Jaynes–Cummings–Hubbard model on the trellis lattice at filling 1

Each site of the infinite trellis lattice (the 3.3.3.4.4 tiling, of ladders joined by zigzag bonds) holds any number of photons a, and one two-level atom with lowering operator σ, so that n = a†a + σ†σ counts excitations. A site has 2 leg bonds, 1 rung bond and 2 zigzag bonds.
H = −Σ_leg K_ij − ½ Σ_rung K_ij − ½ Σ_zigzag K_ij + Σ u_i, with K_ij = a_i†a_j + h.c. and u = 8σ†σ − 16(a†σ + σ†a).
Bound e, the lowest energy per site at mean density ⟨n⟩ = 1.

Bounds and percentage ranges are rounded outwards (lower ends down, upper ends up), and the tail's coefficients down. Gaps and other percentages come from the printed numbers.

Anderson's bound writes H as a sum of overlapping cluster Hamiltonians h, each at least its lowest level. A chemical potential handles the density: replacing u by v = u + 11n shifts e by 11. Each h conserves N = Σ n, so small N can be diagonalized (levels at or near the minimum are rounded down, to certified floors). For the tail of large N, h is bounded by a sum of one-site floors, since ±K_ij ≤ n_i + n_j, and a tangent to the lower polariton, 4 − √(16 + 256n), gives u ≥ −1681/196 − (256/49)n.
A leg bond has h = −K₁₂ + (2/7)(v₁ + v₂). On |σ, σ⟩, |a, σ⟩, |a, a⟩, |aσ, 0⟩, |a², 0⟩ (symmetrized) it is [76/7, −(32/7)√2, 0, 0, 0; −(32/7)√2, 60/7, −(32/7)√2, −1, 0; 0, −(32/7)√2, 44/7, 0, −2; 0, −1, 0, 60/7, −(32/7)√2; 0, 0, −2, −(32/7)√2, 44/7]. For N = 0…4 the lowest levels are 0, −1.072, −1.6553, −1.545, −1.122. For whole n the floor is (223/343)n − 2.4505 ≥ 0.65n − 2.4505 on each end, so h ≥ 0.65N − 4.901, which is at least −1.651 from N = 5 on.
A rung bond has 1/2 times the h of a leg bond.
A zigzag bond has 1/2 times the h of a leg bond.
So e ≥ −11 − 1.6553 + 1/2 × (−0.8277) − 0.8277 ≥ −13.897.

Trial states bound e from above. The best Gutzwiller product of one-site states that was found has probabilities P(0), P(1), … ≈ 0.200, 0.619, 0.163, 0.017, 0.001, <0.001, … with |⟨a⟩| = 0.78 and |⟨σ⟩| = 0.39. From its unrounded amplitudes, on-site energy −11.227 and hopping −2.123 give e ≤ −13.350. Products of clusters of 2 sites, holding 1/2 of the leg bonds, give −13.365. Those of 3 sites, holding 2/3 of the leg bonds, give −13.371.

In the table, a cluster's bonds first have equal weights within a class, each with its share of its ends. Then each u, n and bond gets its own weight. The chemical potential is optimized for every entry. Sectors up to the listed N (lower for a row's smaller clusters) are certified one by one, on symmetric states, which hold the lowest level by Perron–Frobenius. An asterisk means that the tail's floor is reached, so a higher N could do better. Gaps from the reweighted bounds to −13.371 are relative to T = 2.11, the size of the hopping energy in the cluster product.
clusters | sites | N ≤ | states in the largest sector | e ≥ (equal) | e ≥ (reweighted) | gap | seconds
bonds | 2, 2, 2 | 18 | 37 | −13.897 | −13.897 | 25% | 0.2
pairs of adjacent bonds of one class + rung bonds | 3, 3, 2 | 10 | 211 | −13.738 | −13.725 | 17% | 0.6
triangles + rung bonds | 3, 2 | 20 | 821 | −13.739 | −13.728* | 17% | 2
4-rings + zigzag bonds | 4, 2 | 12 | 1186 | −13.739 | −13.738 | 17% | 0.5
two triangles on one bond + rung bonds | 4, 2 | 12 | 2348 | −13.670 | −13.666 | 14% | 0.8

Once averaged over the lattice's symmetries, a state has the same ⟨n⟩, ⟨u⟩ and ⟨K⟩ throughout each class, and reweighting exploits that. The optimum of the equally weighted two triangles on one bond + rung bonds has these uncertified averages:
part | averages | its best share of the class's u or K
α: 2 sites of degree 3 | ⟨n⟩ = 1.00, ⟨u⟩ = −11.51 | 0.54
β: 2 sites of degree 2 | ⟨n⟩ = 1.00, ⟨u⟩ = −11.57 | 0.34
2 zigzag bonds α–β | ⟨K⟩ = 1.11 | 0.59
1 zigzag bond α–α | ⟨K⟩ = 1.13 | 0.41
2 leg bonds α–β | ⟨K⟩ = 1.24 | 1.00
γ: 2 sites of degree 1 | ⟨n⟩ = 1.00, ⟨u⟩ = −11.71 | 0.12
1 rung bond γ–γ | ⟨K⟩ = 1.25 | 1.00
After reweighting, ⟨u⟩ = −11.56 on sites, ⟨K⟩ = 1.09 on zigzag bonds, ⟨K⟩ = 1.22 on leg bonds and ⟨K⟩ = 1.32 on rung bonds. Leaving the weights of n, of u or of the bonds unoptimized gives −13.667, −13.669 or −13.666. With all weights free, also making equivalent sites agree on every P(n) up to n = 4 gives −13.659. Thus −13.659 ≤ e ≤ −13.371, and the Gutzwiller bound is too high by 0.99% to 15% of T.

With the hopping scaled by s, using reweighted two triangles on one bond + rung bonds:
s | e ≥ | Gutzwiller e ≤
1/4 | −12.567 | −12.492
1/2 | −12.799 | −12.528
3/4 | −13.179 | −12.862
5/4 | −14.219 | −13.909
3/2 | −14.812 | −14.510
2 | −16.073 | −15.786
As e is concave in s, the true hopping energy at s = 1 is at least (−16.073 + 13.371)/1 = −2.702 and at most (−13.371 + 12.799)/0.5 = −1.144.